Bosons with frustrated hopping on the star lattice at filling 2/3

Each site of the infinite star lattice (the 3.12.12 tiling, whose triangles are joined by link bonds) holds any number of bosons, n = b†b. A site has 2 triangle bonds and 1 link bond.
H = Σ_triangle K_ij + 0.1 Σ_link K_ij + Σ u_i, with K_ij = b_i†b_j + h.c. and u = ¾n(n − 1).
Bound e, the lowest energy per site at mean density ⟨n⟩ = 2/3.

Bounds and percentage ranges are rounded outwards (lower ends down, upper ends up), and the tail's coefficients down. Gaps and other percentages come from the printed numbers.

Anderson's bound writes H as a sum of overlapping cluster Hamiltonians h, each at least its lowest level. A chemical potential handles the density: replacing u by v = u + 1.42n shifts e by 71/75. Each h conserves N = Σ n, so small N can be diagonalized (levels at or near the minimum are rounded down, to certified floors). For the tail of large N, h is bounded by a sum of one-site floors, since ±K_ij ≤ n_i + n_j.
A triangle bond has h = K₁₂ + (10/21)(v₁ + v₂). On |0, 2⟩, |1, 1⟩, |2, 0⟩ it is [31/15, √2, 0; √2, 142/105, √2; 0, √2, 31/15]. For N = 0…2 the lowest levels are 0, −0.3239, −0.322. For whole n the floor is (5/14)n² − (143/210)n ≥ 0.39n − 0.71381 on each end, so h ≥ 0.39N − 1.42762, which is at least −0.2577 from N = 3 on.
A link bond has 0.1 times the h of a triangle bond.
So e ≥ −71/75 − 0.3239 + 1/2 × (−0.0324) ≥ −1.287.

For the star of bonds around a site, let h be 0.59u + 0.69n at the centre, plus the mean of 0.4u + 0.7n + K over its 2 triangle neighbours, plus 0.01u + 0.03n + 0.05K for its link neighbour. For N = 0…6 the lowest levels are 0, −0.211, −0.283, −0.284, −0.266, −0.233, −0.184, and none is below −0.122 from there to N = 12. For whole n the floor is 0.4425n² − 0.8025n ≥ 0.1n − 0.46 on the centre, 0.15n² − 0.3n ≥ 0.1n − 0.25 on each of 2 tips and 0.0075n² − 0.0275n ≥ 0.1n − 0.54 on one tip, so h ≥ 0.1N − 1.5, which is at least −0.2 from N = 13 on. The stars add up to H with u replaced by u + 1.42n, so e ≥ −71/75 − 0.284 ≥ −1.231.

Trial states bound e from above. The best Gutzwiller product of one-site states that was found has probabilities P(0), P(1), … ≈ 0.428, 0.482, 0.085, 0.005, <0.001, … with |⟨b⟩| = 0.78; its phases are optimized over a 6-site cell. From its unrounded amplitudes, on-site energy 0.1494 and hopping −0.6632 give e ≤ −0.513. Products of clusters of 2 sites, holding 1/3 of the triangle bonds and 1/3 of the link bonds, give −0.530. Those of 3 sites, holding all the triangle bonds, give −0.567.

In the table, a cluster's bonds first have equal weights within a class, each with its share of its ends. Then each u, n and bond gets its own weight. The chemical potential is optimized for every entry. Sectors up to the listed N (lower for a row's smaller clusters) are certified one by one. A double star is a bond and every bond that touches it. A star's rim is the bonds among its tips. 'With all neighbours' adds every adjacent site, and all bonds among them. An asterisk means that the tail's floor is reached, so a higher N could do better. Gaps from the reweighted bounds to −0.567 are relative to T = 0.664, the size of the hopping energy in the cluster product.
clusters | sites | N ≤ | states in the largest sector | e ≥ (equal) | e ≥ (reweighted) | gap | seconds
bonds | 2, 2 | 24 | 25 | −1.287 | −1.287 | 108% | 0.4
pairs of adjacent bonds of one class + link bonds | 3, 2 | 5 | 21 | −1.261 | −1.259 | 104% | 0.2
triangles + link bonds | 3, 2 | 8 | 45 | −0.624 | −0.611 | 6.6% | 0.3
stars | 4 | 13 | 560 | −1.233 | −1.231* | 100% | 3
stars with their rims | 4 | 13 | 560 | −0.667* | −0.593 | 3.9% | 2
double stars | 5, 6 | 11 | 4368 | −1.285* | −0.902* | 50% | 53
triangles with all neighbours | 6 | 11 | 4368 | −1.332* | −0.900* | 50% | 48
bonds with all neighbours | 5, 6 | 11 | 4368 | −1.085* | −0.901* | 50% | 49

For the stars with their rims, leaving the weights of n, of u or of the bonds unoptimized gives −0.594, −0.617 or −0.593. With all weights free, also making equivalent sites agree on every P(n) up to n = 4 adds nothing visible. At the reweighted optimum (−0.593) the 4-site cluster has N = 2 and 3 with weights 0.33 and 0.67, and P(n) ≈ 0.393, 0.549, 0.056, 0.002, <0.001, … on a site of degree 3, against 0.395, 0.546, 0.057, 0.002, <0.001, … in the cluster product. Thus −0.593 ≤ e ≤ −0.567, and the Gutzwiller bound is too high by 8.1% to 13% of T.

With the hopping scaled by s, using reweighted stars with their rims:
s | e ≥ | Gutzwiller e ≤ | its largest |⟨b⟩|
1/4 | −0.114 | −0.079 | 0.61
1/2 | −0.262 | −0.202 | 0.71
3/4 | −0.424 | −0.351 | 0.76
5/4 | −0.766 | −0.682 | 0.79
3/2 | −0.941 | −0.854 | 0.79
2 | −1.297 | −1.205 | 0.80
As e is concave in s, the true hopping energy at s = 1 is at least (−1.297 + 0.567)/1 = −0.73 and at most (−0.567 + 0.262)/0.5 = −0.61.